The vorticity at which a superconducting disc nucleates in a non-uniform field

The linearized Ginzburg–Landau operator H = (−i∇ − A)² acts on the continuum disc r < 1, with ∂ψ/∂r = 0 at r = 1. The field is B = 4 − 8r², plus a line of 2/3 flux quanta at the centre, where ψ vanishes, so A_φ = (2/3)/r + 2r − 2r³. Which angular factor e^(imφ) has the lowest level E, and what is E?

Bounds are rounded outwards (lower ones down, upper ones up). Gaps come from the printed numbers.

The enclosed flux is Φ = 2/3 + 2r² − 2r⁴ quanta, and sector m has the potential (m − Φ)²/r². Since 2/3 ≤ Φ ≤ 7/6, any m < 0 or m > 2 has a higher potential everywhere than the nearer of those two, and can't be lowest. Put x = r² and write the radial function as r^|m − 2/3| f(x). For f > 0 obeying the boundary conditions, a sector's lowest level lies within the range of Hf/f (Barta). When its numerator and denominator are expanded in x^j(1 − x)^(n − j), with n the larger degree, Hf/f is a weighted mean of the ratios of their coefficients. Numerical solutions suggest separating the sectors at 2.2.

m = 1: Hf = [−12x f″ − 16f′ − (4 − 16x + 24x² − 12x³)f]/3, with f′(1) = −(1/6)f(1).
  f = 7 − x, f′ = −1,
  Hf/f = (−12 + 116x − 184x² + 108x³ − 12x⁴)/(21 − 3x).
The ratios are −12/21 ≈ −0.57, 68/81 ≈ 0.84, 92/117 ≈ 0.79, 40/75 ≈ 0.53, 16/18 ≈ 0.89, all below 2.2.

m = 0: Hf = [−12x f″ − 20f′ + (8 + 4x − 24x² + 12x³)f]/3, with f′(1) = −(1/3)f(1).
  f = 4 − x, f′ = −1,
  Hf/f = (52 + 8x − 100x² + 72x³ − 12x⁴)/(12 − 3x).
The ratios are 52/12 ≈ 4.33, 216/45 ≈ 4.80, 236/63 ≈ 3.75, 104/39 ≈ 2.67, 20/9 ≈ 2.22, all above 2.2.

m = 2: Hf = [−12x f″ − 28f′ − (16 − 28x + 24x² − 12x³)f]/3, with f′(1) = −(2/3)f(1).
  f = 6 − 5x + 3x² − x³, f′ = −5 + 6x − 3x²,
  Hf/f = (44 + 8x − 176x² + 292x³ − 160x⁴ + 60x⁵ − 12x⁶)/(18 − 15x + 9x² − 3x³).
The ratios are 44/18 ≈ 2.44, 272/93 ≈ 2.92, 524/204 ≈ 2.57, 548/243 ≈ 2.26, 400/165 ≈ 2.42, 216/60 ≈ 3.60, 56/9 ≈ 6.22, all above 2.2.

So the ground state has m = 1. Polynomials fitted to flatten Hf/f about the numerical energies, checked exactly, for it and for m = 0, which lies about 2.81 higher:
degree | E ≥ | E ≤ | m = 0 level ≥ | ≤ | E's gap/splitting | seconds
3 | 0.39 | 0.70 | 3.21 | 3.53 | 0.11 | 0.01
4 | 0.539 | 0.562 | 3.3610 | 3.3692 | 0.0082 | 0.01
6 | 0.55086 | 0.55150 | 3.36504 | 3.36548 | 2.3e-4 | 0.02
8 | 0.5511820 | 0.5511872 | 3.36526131 | 3.36526154 | 1.9e-6 | 0.03

The candidate sectors' lowest levels are about 3.365 (m = 0), 0.551 (m = 1) and 3.412 (m = 2).

The lowest sector as B is scaled, with the flux line fixed:
factor | m | lower | upper
0.3 | 1 | 0.6763 | 0.6764
0.55 | 1 | 0.5946 | 0.5947
0.85 | 1 | 0.5508 | 0.5509
1 | 1 | 0.5511 | 0.5512
1.1 | 1 | 0.5596 | 0.5597
So E is lower at factor 0.55 than at 0.3, although the field is stronger.